Two coupled potential curves

(a) A particle on the line with two internal states has H = −d²/dx² + [[V₁, C], [C, V₂]] (ħ²/2m = 1), with V₁ = x² + 2x, V₂ = x² − x + 2 and C = 2x. Enclose its lowest energy E₀.
(b) As in (a), with V₂ = x² − x + 4.

Bounds are rounded outwards (lower ones down, upper ones up). Gaps and percentages come from the rounded numbers as printed.

(a) Each channel obeys −d²/dx² ≥ W′ − W² with a W of its own. So with Uᵢ = Vᵢ + Wᵢ′ − Wᵢ², H ≥ E if U₁ > E and (U₁ − E)(U₂ − E) ≥ C² everywhere.

Take W₁ = W₂ = x/2 + 1/2, and E = −5/3. Then
  U₁ − E = 3x²/4 + 3x/2 + 23/12 = (3/4)(x + 1)² + 7/6
  U₂ − E = 3x²/4 − 3x/2 + 47/12
  (U₁ − E)(U₂ − E) − C² = 9x⁴/16 − 15x²/8 + 3x + 1081/144 = (x + 5/3)²[(9/16)(x − 5/3)² + 1] + (1/4)(x − 2/3)² + 5/18
so E₀ ≥ −5/3 > −1.667.

Take W₁ = 2x/3 + 1 and W₂ = x/3 + 1/3, and E = −7/5. Then
  U₁ − E = 5x²/9 + 2x/3 + 16/15 = (5/9)(x + 3/5)² + 13/15
  U₂ − E = 8x²/9 − 11x/9 + 163/45
  (U₁ − E)(U₂ − E) − C² = 40x⁴/81 − 7x³/81 − 751x²/405 + 10x/9 + 2608/675 = (40/81)(x² − 7x/80 − 11/5)² + (373/2592)(x + 16/5)² + 41x²/240
so E₀ ≥ −7/5 = −1.4.

Upper bound. Put exp(−a(x − bᵢ)²/2) in channel i, with overlap exp(−a(b₁ − b₂)²/4). For a = 1, b₁ = −3/2 and b₂ = −3/2, the channels' energies are 1/2 + 1/2 − 3/4 = 1/4 and 1/2 + 1/2 + 23/4 = 27/4, and their coupling is −3. So E₀ ≤ 7/2 − √((13/4)² + 9) = 7/2 − √313/4 < −0.922.

So −1.400 ≤ E₀ ≤ −0.922, a gap of 49% of the height above the lower adiabatic curve's minimum (0.984). Numerically (uncertified) E₀ ≈ −0.9392. On the same scale the lower bounds −1.667 and −1.400 miss it by 74% and 47%, and the upper by 1.7%.

(b) Take W₁ = W₂ = 2x/3 + 2/3, and E = −5/4. Then
  U₁ − E = 5x²/9 + 10x/9 + 53/36 = (5/9)(x + 1)² + 11/12
  U₂ − E = 5x²/9 − 17x/9 + 197/36
  (U₁ − E)(U₂ − E) − C² = 25x⁴/81 − 35x³/81 − 121x²/54 + 1069x/324 + 10441/1296 = (25/81)(x² − 7x/10 − 22/5)² + (35/108)(x + 151/70)² + 361/630
so E₀ ≥ −5/4 = −1.25.

Take W₁ = 3x/4 + 1 and W₂ = x/2 + 1/2, and E = −13/12. Then
  U₁ − E = 7x²/16 + x/2 + 5/6 = (7/16)(x + 4/7)² + 29/42
  U₂ − E = 3x²/4 − 3x/2 + 16/3
  (U₁ − E)(U₂ − E) − C² = 21x⁴/64 − 9x³/32 − 43x²/24 + 17x/12 + 40/9 = (21/64)(x² − 3x/7 − 10/3)² + (23/320)(x + 10/3)² + 443x²/1680
so E₀ ≥ −13/12 > −1.084.

For a = 1, b₁ = −4/3 and b₂ = −5/3, the channels' energies are 1/2 + 1/2 − 8/9 = 1/9 and 1/2 + 1/2 + 76/9 = 85/9, and their coupling is −3e^(−1/36). So E₀ ≤ 43/9 − √((14/3)² + 9e^(−1/18)) < −0.725.

So −1.084 ≤ E₀ ≤ −0.725, a gap of 37% of the height above the lower adiabatic curve's minimum (0.964). Numerically (uncertified) E₀ ≈ −0.7424. On the same scale the lower bounds −1.250 and −1.084 miss it by 53% and 35%, and the upper by 1.8%.